Positive operators on three qubits: is (A + B)² ≥ A²?

X, Y, Z are Pauli matrices, and a string is a product of them. Show that A and B are nonnegative, and decide whether (A + B)² ≥ A², as it would be for numbers.
  (a) A = 5 − 2X₁ − Z₂ − X₁Z₂; B = 5 − 4Y₁Y₂ − 2X₁Z₃ − Z₁Z₃
  (b) A = 9 + X₁ − 4Z₂ + 3X₁Z₂; B = 5 − 4Y₁Y₂ − X₁Z₃ − 2Z₁Z₃
  (c) A = 7 + 3X₁ + Z₂ + 3X₁Z₂; B = 4 + Y₁Y₂ + X₁Z₃ − 3Z₁Z₃
  (d) A = 5 − X₁ − 2Z₂ + 2X₁Z₂; B = 3 − Y₁Y₂ + 2X₁Z₃ + 2Z₁Z₃

Bounds are rounded outwards (lower ones down, upper ones up).

(a) A sum Σ aP of mutually anticommuting strings squares to Σ a², so it is at least −√(Σ a²). Splitting the terms into such groups,
  −2X₁ − Z₂ − X₁Z₂ ≥ −4 (term by term)
and A ≥ 1. Likewise
  −4Y₁Y₂ − 2X₁Z₃ − Z₁Z₃ ≥ −√(16 + 4 + 1) = −√21
and B ≥ 5 − √21 ≥ 0.41. If A and B commuted, that would settle it. But AB − BA = 16iZ₁Y₂ − 4iY₁Z₃ − 8iY₁X₂ − 2iY₁Z₂Z₃.

Anticommuting pairs drop out of the symmetric product: AB + BA = 50 + 8Z₃ − 20X₁ + 4X₁Z₂Z₃ + 2Z₁Z₂Z₃ − 10Z₂ + 8Z₁X₂ + 4Z₂Z₃ − 10X₁Z₂ − 40Y₁Y₂ − 20X₁Z₃ − 10Z₁Z₃, and B² = 46 − 40Y₁Y₂ − 20X₁Z₃ − 10Z₁Z₃. The question is whether M = (A + B)² − A² = AB + BA + B² = 96 + 2H is nonnegative, where H = 4Z₃ − 10X₁ + 2X₁Z₂Z₃ + Z₁Z₂Z₃ − 5Z₂ + 4Z₁X₂ + 2Z₂Z₃ − 5X₁Z₂ − 40Y₁Y₂ − 20X₁Z₃ − 10Z₁Z₃.

Take the state (unnormalized, with Z = 1 on ↑):
  5|↑↑↑⟩ + 2|↑↓↑⟩ + 4|↓↑↑⟩ − 2|↓↓↑⟩ on sites 1, 2 and 3, with ⟨X₁⟩ = ⟨X₁Z₃⟩ = 32/49, ⟨Z₂⟩ = ⟨Z₂Z₃⟩ = 33/49, ⟨Z₃⟩ = 1, ⟨X₁Z₂⟩ = ⟨X₁Z₂Z₃⟩ = 48/49, ⟨Y₁Y₂⟩ = ⟨Z₁X₂⟩ = 36/49, ⟨Z₁Z₃⟩ = ⟨Z₁Z₂Z₃⟩ = 9/49
This gives ⟨H⟩ = 4 − 10·(32/49) + 2·(48/49) + 9/49 − 5·(33/49) + 4·(36/49) + 2·(33/49) − 5·(48/49) − 40·(36/49) − 20·(32/49) − 10·(9/49) = −2384/49 ≤ −48.6530. Then ⟨M⟩ = 96 + 2·(−2384/49) = −64/49 ≤ −1.3061, so the inequality is false. M's least eigenvalue (uncertified) is about −1.318.

(b) Grouping the terms,
  X₁ − 4Z₂ + 3X₁Z₂ ≥ −8 (term by term)
and A ≥ 1. Likewise
  −4Y₁Y₂ − X₁Z₃ − 2Z₁Z₃ ≥ −√(16 + 1 + 4) = −√21
and B ≥ 5 − √21 ≥ 0.41. But AB − BA = −8iZ₁Y₂ + 4iY₁Z₃ − 32iY₁X₂ + 12iY₁Z₂Z₃.

Now AB + BA = 90 − 2Z₃ + 10X₁ + 8X₁Z₂Z₃ + 16Z₁Z₂Z₃ − 40Z₂ − 24Z₁X₂ − 6Z₂Z₃ + 30X₁Z₂ − 72Y₁Y₂ − 18X₁Z₃ − 36Z₁Z₃, and B² = 46 − 40Y₁Y₂ − 10X₁Z₃ − 20Z₁Z₃. The question is whether M = AB + BA + B² = 136 + 2H is nonnegative, where H = −Z₃ + 5X₁ + 4X₁Z₂Z₃ + 8Z₁Z₂Z₃ − 20Z₂ − 12Z₁X₂ − 3Z₂Z₃ + 15X₁Z₂ − 56Y₁Y₂ − 14X₁Z₃ − 28Z₁Z₃.

Take the state:
  2|↑↑↑⟩ − |↑↓↑⟩ − |↓↑↑⟩ − |↓↓↑⟩ on sites 1, 2 and 3, with ⟨X₁⟩ = ⟨X₁Z₃⟩ = −2/7, ⟨Z₂⟩ = ⟨Z₁Z₃⟩ = ⟨Z₂Z₃⟩ = ⟨Z₁Z₂Z₃⟩ = 3/7, ⟨Z₃⟩ = 1, ⟨X₁Z₂⟩ = ⟨Z₁X₂⟩ = ⟨X₁Z₂Z₃⟩ = −6/7, ⟨Y₁Y₂⟩ = 6/7
This gives ⟨H⟩ = −1 + 5·(−2/7) + 4·(−6/7) + 8·(3/7) − 20·(3/7) − 12·(−6/7) − 3·(3/7) + 15·(−6/7) − 56·(6/7) − 14·(−2/7) − 28·(3/7) = −496/7 ≤ −70.8571. Then ⟨M⟩ = 136 + 2·(−496/7) = −40/7 ≤ −5.7142, so the inequality is false. M's least eigenvalue is about −5.766.

(c) Grouping the terms,
  3X₁ + Z₂ + 3X₁Z₂ ≥ −7 (term by term)
and A ≥ 0. Likewise
  Y₁Y₂ + X₁Z₃ − 3Z₁Z₃ ≥ −√(1 + 1 + 9) = −√11
and B ≥ 4 − √11 ≥ 0.68. But AB − BA = 6iZ₁Y₂ + 18iY₁Z₃ − 2iY₁X₂ + 18iY₁Z₂Z₃.

Now AB + BA = 56 + 6Z₃ + 24X₁ + 2X₁Z₂Z₃ − 6Z₁Z₂Z₃ + 8Z₂ + 6Z₁X₂ + 6Z₂Z₃ + 24X₁Z₂ + 14Y₁Y₂ + 14X₁Z₃ − 42Z₁Z₃, and B² = 27 + 8Y₁Y₂ + 8X₁Z₃ − 24Z₁Z₃. The question is whether M = AB + BA + B² = 83 + 2H is nonnegative, where H = 3Z₃ + 12X₁ + X₁Z₂Z₃ − 3Z₁Z₂Z₃ + 4Z₂ + 3Z₁X₂ + 3Z₂Z₃ + 12X₁Z₂ + 11Y₁Y₂ + 11X₁Z₃ − 33Z₁Z₃.

Take the state:
  7|↑↑↑⟩ − 3|↓↑↑⟩ + |↓↓↑⟩ on sites 1, 2 and 3, with ⟨X₁⟩ = ⟨X₁Z₂⟩ = ⟨X₁Z₃⟩ = ⟨X₁Z₂Z₃⟩ = −42/59, ⟨Z₂⟩ = ⟨Z₂Z₃⟩ = 57/59, ⟨Z₃⟩ = 1, ⟨Y₁Y₂⟩ = −14/59, ⟨Z₁X₂⟩ = 6/59, ⟨Z₁Z₃⟩ = 39/59, ⟨Z₁Z₂Z₃⟩ = 41/59
This gives ⟨H⟩ = 3 + 12·(−42/59) − 42/59 − 3·(41/59) + 4·(57/59) + 3·(6/59) + 3·(57/59) + 12·(−42/59) + 11·(−14/59) + 11·(−42/59) − 33·(39/59) = −2482/59 ≤ −42.0677. Then ⟨M⟩ = 83 + 2·(−2482/59) = −67/59 ≤ −1.1355, so the inequality is false. M's least eigenvalue is about −1.226.

(d) Grouping the terms,
  −X₁ − 2Z₂ + 2X₁Z₂ ≥ −5 (term by term)
and A ≥ 0. Likewise
  −Y₁Y₂ + 2X₁Z₃ + 2Z₁Z₃ ≥ −√(1 + 4 + 4) = −3
and B ≥ 0. But AB − BA = 2iZ₁Y₂ + 4iY₁Z₃ − 4iY₁X₂ − 8iY₁Z₂Z₃.

Now AB + BA = 30 − 4Z₃ − 6X₁ − 8X₁Z₂Z₃ − 8Z₁Z₂Z₃ − 12Z₂ − 4Z₁X₂ + 8Z₂Z₃ + 12X₁Z₂ − 10Y₁Y₂ + 20X₁Z₃ + 20Z₁Z₃, and B² = 18 − 6Y₁Y₂ + 12X₁Z₃ + 12Z₁Z₃. The question is whether M = AB + BA + B² = 48 + 2H is nonnegative, where H = −2Z₃ − 3X₁ − 4X₁Z₂Z₃ − 4Z₁Z₂Z₃ − 6Z₂ − 2Z₁X₂ + 4Z₂Z₃ + 6X₁Z₂ − 8Y₁Y₂ + 16X₁Z₃ + 16Z₁Z₃.

Take the state:
  |↑↑↑⟩ + 2|↑↓↑⟩ + |↓↑↑⟩ − 6|↓↓↑⟩ on sites 1, 2 and 3, with ⟨X₁⟩ = ⟨X₁Z₃⟩ = −11/21, ⟨Z₂⟩ = ⟨Z₂Z₃⟩ = −19/21, ⟨Z₃⟩ = 1, ⟨X₁Z₂⟩ = ⟨X₁Z₂Z₃⟩ = 13/21, ⟨Y₁Y₂⟩ = ⟨Z₁X₂⟩ = 8/21, ⟨Z₁Z₃⟩ = −16/21, ⟨Z₁Z₂Z₃⟩ = 16/21
This gives ⟨H⟩ = −2 − 3·(−11/21) − 4·(13/21) − 4·(16/21) − 6·(−19/21) − 2·(8/21) + 4·(−19/21) + 6·(13/21) − 8·(8/21) + 16·(−11/21) + 16·(−16/21) = −521/21 ≤ −24.8095. Then ⟨M⟩ = 48 + 2·(−521/21) = −34/21 ≤ −1.6190, so the inequality is false. M's least eigenvalue is about −1.840.